Stability against breakup of an exciton on a neutral double donor with hole mass 1 and electron mass 2 in a plane

Five point charges move in a continuous plane, with H = Σ pᵢ²/2mᵢ + Σᵢ<ⱼ qᵢqⱼ/rᵢⱼ and ħ = 1. Particles 1 to 5 have charges +2, −1, −1, −1, +1 and masses ∞, 2, 2, 2, 1. E is the bottom of the spectrum. No exclusion principle is imposed, as if identical particles were bosons or all had different internal states. Labels such as 12 name groups of particles. Is there a bound state, and by how much?

All bounds are rounded outwards (lower ones down, upper ones up), with T and the required −V rounded up. Percentages come from the printed numbers and, except the first trial function's, are rounded down.

By the HVZ theorem the continuum starts at the lowest breakup into two fragments. A trial energy proves binding only against lower bounds on those. A fragment with no attraction counts as 0, and a pair with attraction −g/r and ν = 1/mᵢ + 1/mⱼ has −2g²/ν. Triples are bounded below by a verified local energy (Barta) or by their pairs, and quadruples by a splitting into triples. Upper bounds come from Gaussians or from their own breakups. Rounded outwards:
12, 13, 14: g = 2, ν = 0.5, energy −16
25, 35, 45: g = 1, ν = 1.5, energy [−1.3334, −1.3333]
123, 124, 134: [−23.8756, −23.7995], at least 48% below its pair 12
125, 135, 145: [−16.0277, −16.0000], not shown to be below its pair 12
235, 245, 345: [−1.5287, −1.5181], at least 13% below its pair 25
1234: [−27.0416, −25.8721]
1235, 1245, 1345: [−24.0391, −23.7995]
2345: [−2.0364, −1.5181]

The breakups, up to symmetry, are:
fragments | their charges | energy
1234 + 5 | −1, +1 | [−27.0416, −25.8721]
123 + 45 | 0, 0 | [−25.2090, −25.1328]
1235 + 4 | +1, −1 | [−24.0391, −23.7995]
235 + 14 | −1, +1 | [−17.5287, −17.5181]
125 + 34 | +2, −2 | [−16.0277, −16.0000]
2345 + 1 | −2, +2 | [−2.0364, −1.5181]
234 + 15 | −3, +3 | 0
The lowest is 1234 + 5. If the lowest breakup has oppositely charged fragments, their 1/r tail binds them. So it's enough to get below the breakups whose fragments aren't oppositely charged, which lie at or above −25.2090 (123 + 45). The fragments 1234 + 5 already do, so the system is bound whatever a trial function gives.

A first trial function is exp(−Σ aᵢⱼrᵢⱼ²), with a₁₂ = a₁₃ = a₁₄ = 11, a₂₅ = a₃₅ = a₄₅ = 0.25 and the rest zero. Its kinetic energy is Σaν ≈ (3 × 11 × 0.5 + 3 × 0.25 × 1.5) ≈ 17.63. Each ⟨1/r⟩ is √(2π/Ω), where Ω is the pair's resistance in a network of conductances aᵢⱼ: Ω₁₂ = Ω₁₃ = Ω₁₄ = 0.08956, Ω₁₅ = 1.364, Ω₂₃ = Ω₂₄ = Ω₃₄ = 0.1778, Ω₂₅ = Ω₃₅ = Ω₄₅ = 1.393. The potential energy is −6 × 8.376 + 2 × 2.146 + 3 × 5.945 − 3 × 2.124 ≈ −34.50. The total, about −16.87, is 38% short of −27.0416.

Sums of such Gaussians, symmetrized and with every aᵢⱼ locally optimized as a random search adds terms, under a growing cap on their widths, give in ball arithmetic the upper bounds U. Margins are relative, and rounded down.
Gaussians | U | margin below −27.0416 | below −25.8721 (no proof) | seconds
1 | −22.69 | −16.1% | −12.3% | 0.04
4 | −26.55 | −1.82% | 2.62% | 0.2
12 | −27.22 | 0.659% | 5.20% | 0.8
35 | −27.3946 | 1.30% | 5.88% | 2.4
100 | −27.4281 | 1.42% | 6.01% | 8.5
300 | −27.4324 | 1.44% | 6.03% | 53

U first passes −27.0416 with 12 Gaussians. The system is bound, by at least 0.390. A separate splitting of H into triples gives E ≥ −30.625, so the binding energy is at most 4.76.

In the last trial state (⟨1/r⟩ is rounded so as to raise the energy, and ⟨r⟩ is uncertified):
pairs | qᵢqⱼ | ⟨1/r⟩ | ⟨r⟩ | ⟨r⟩ of the pair alone
12, 13, 14 | −2 | 11.366 | 0.206 | 0.125
15 | +2 | 2.4161 | 0.674 | –
23, 24, 34 | +1 | 5.4303 | 0.323 | –
25, 35, 45 | −1 | 2.5958 | 0.688 | 0.750
Its potential energy is thus V ≤ −54.860, and its kinetic energy is found to be T ≤ 17.509/m₂ + 17.509/m₃ + 17.509/m₄ + 1.1701/m₅. For other masses the same state, best dilated, gives E ≤ −V²/(4T). That proves binding if it's below each breakup whose fragments don't have opposite charges, since a 1/r tail binds any that do. For a fragment of three or more, lighter particles keep the lower bound, and ones f times as heavy at worst multiply it by f. For example:
change | T | E ≤ | those breakups ≥ | verdict
m₂ × 0.5 | 36.189 | −20.790 | −25.209 (123 + 45) | undecided
m₂ × 0.9 | 28.407 | −26.486 | −25.209 (123 + 45) | bound
m₂ × 1.1 | 26.638 | −28.245 | −27.597 (123 + 45) | bound
m₂ × 2 | 23.057 | −32.632 | −49.085 (123 + 45) | undecided
m₅ × 0.5 | 28.604 | −26.304 | −24.676 (123 + 45) | bound
m₅ × 0.9 | 27.564 | −27.296 | −25.117 (123 + 45) | bound
m₅ × 1.1 | 27.328 | −27.532 | −25.295 (123 + 45) | bound
m₅ × 2 | 26.849 | −28.023 | −25.876 (123 + 45) | bound
m₂, m₃ and m₄ × 0.5 | 53.698 | −14.011 | −24.876 (123 + 45) | undecided
m₂, m₃ and m₄ × 0.9 | 30.352 | −24.789 | −25.162 (123 + 45) | undecided
m₂, m₃ and m₄ × 1.1 | 25.047 | −30.039 | −27.639 (123 + 45) | bound
m₂, m₃ and m₄ × 2 | 14.302 | −52.608 | −49.352 (123 + 45) | bound
At the original masses it's enough that −V ≥ 54.475 > √(4 × 27.434 × 27.0416). The repulsions add up to at most 21.13 and can only raise thresholds, so they could all be 1.8% stronger.